Four neutrons in the 0g9/2 shell with an attraction in J = 6 pairs alone: bounds on the lowest I = 0 level

Four neutrons occupy one j = 9/2 orbit, a finite basis of 10 states. In MeV,
H = −n₆,
where n_J counts the pairs of angular momentum J = 0, 2, …, 8. The lowest level thus has as many J = 6 pairs as its quantum numbers permit. Bound E, the lowest of the two levels with total spin I = 0.

After allowing for any numerical error, bounds are rounded outwards (lower ones down, upper ones up), and the certificate's collected terms down. Gaps and percentages come from the printed numbers.

⟨H⟩ depends only on the mean n_J ≥ 0, so minimizing it under any conditions that every state obeys bounds E from below. There are 4·3/2 = 6 pairs, so E ≥ 6·(−1) = −6. Written as a sum over pairs, I² fixes X = 6 n₂ + 20 n₄ + 42 n₆ + 72 n₈ at I(I + 1) + 4·2·j(j + 1) = 198. These sum rules give −4.72, at n₀ = 9/7 and n₆ = 33/7.

The square of the rank-k multipole operator (k = 2, …, 9) can't be negative. Recoupled into pairs, it is G_k = 4 + 2 Σ R_k(J) n_J ≥ 0, with R_k(J) = −10{9/2 9/2 J; 9/2 9/2 k} (a 6j symbol). With v particles unpaired (the seniority), the quasi-spin Casimir gives n₀ = (4 − v)(8 − v)/20. The levels divide into 1 with v = 0 and 1 with v = 4, so n₀ ≤ 8/5.

Of these 9 inequalities the minimum violates one. Each step imposes the violated one that raises the bound most.
1. G₇ = 4 − (43758 n₀ − 21216 n₂ + 11288 n₄ + 12597 n₆ + 927 n₈)/21879 is −9/7 there. Imposing G₇ ≥ 0 gives E ≥ −4.65, at n₀ = 63/71, n₂ = 33/71 and n₆ = 330/71.
Now all 9 hold. For a certificate, subtract the conditions with rounded multipliers, collect terms, and give all 6 pairs the lowest coefficient:
H ≥ H − 0.0516 G₇ + 0.0256 (X − 198)
≥ −5.276 + 0.103 n₀ + 0.103 n₂ + 0.538 n₄ + 0.104 n₆ + 1.845 n₈
≥ −5.276 + 6·0.103 ≥ −4.66. The unrounded certificate, which isn't printed, proves the stronger −4.65.
Leaving out one group at a time, the linear program falls to −4.72 without the odd-rank G_k, and can spare seniority or the even-rank G_k.

Trial states in this sector bound E from above. The one of seniority 0, with n_J ≈ 1.60, 0.50, 0.90, 1.30, 1.70, gives E ≤ −1.29. One of greatest G₂, with n_J ≈ 1.50, 0.33, 1.73, 0.47, 1.97, gives E ≤ −0.46. The best I = 0 vector in 18 determinants (7 ms), with n_J ≈ 0.49, 0.58, 0.65, 4.21, 0.06, gives E ≤ −4.212. The best vector's excess of 0.448 MeV over −4.66 comes from the certificate's terms (multiplier times value in the unrounded state), led by 0.435·0.649 for n₄ (63%), 1.742·0.0641 for n₈ (25%) and 0.0516·0.812 for G₇ (9%). The other 3% is rounding and smaller terms.

For O of the form a†a†a† (T1) or a†a†a (T2), the three-body terms of O†O + OO† ≥ 0 cancel, which leaves 22 matrix conditions on the n_J, of size ≤ 5. Step 1 violates twelve, above all T2 at rank 13/2. That one implies −13 n₀ + 33 n₂ + n₄ − 3 n₆ + 6 n₈ ≥ 0, where step 1 has −10, and this cut alone gives −4.62. With all 22, a minimum (uncertified) has n_J ≈ 0.45, 0.57, 0.72, 4.23, 0.04.
conditions | E ≥ | gap | time
sum rules | −4.72 | 20% | <1 ms
linear program | −4.65 | 18% | <1 ms
+ T1 | −4.54 | 13% | 20 ms
+ T2 | −4.229 | 0.69% | 30 ms
Gaps to the upper bound are shares of the 2.479 MeV of binding below −1.733, the mean energy of all states. So −4.229 ≤ E ≤ −4.212 MeV, with the lower bound from the T2 row, whose own certificate isn't printed.

Adding ⟨H⟩ ≤ −4.21 and extremizing each n_J encloses its mean in the true lowest state.
J | linear program | + T1, T2
0 | 0.00 to 1.03 | 0.35 to 0.57
2 | 0.17 to 1.21 | 0.53 to 0.62
4 | 0.00 to 1.01 | 0.52 to 0.90
6 | 4.21 to 4.65 | 4.21 to 4.23
8 | 0.00 to 0.26 | 0.00 to 0.10
An average state has n₀ = 2/15, so the lowest one has at least 2.6 times as many J = 0 pairs.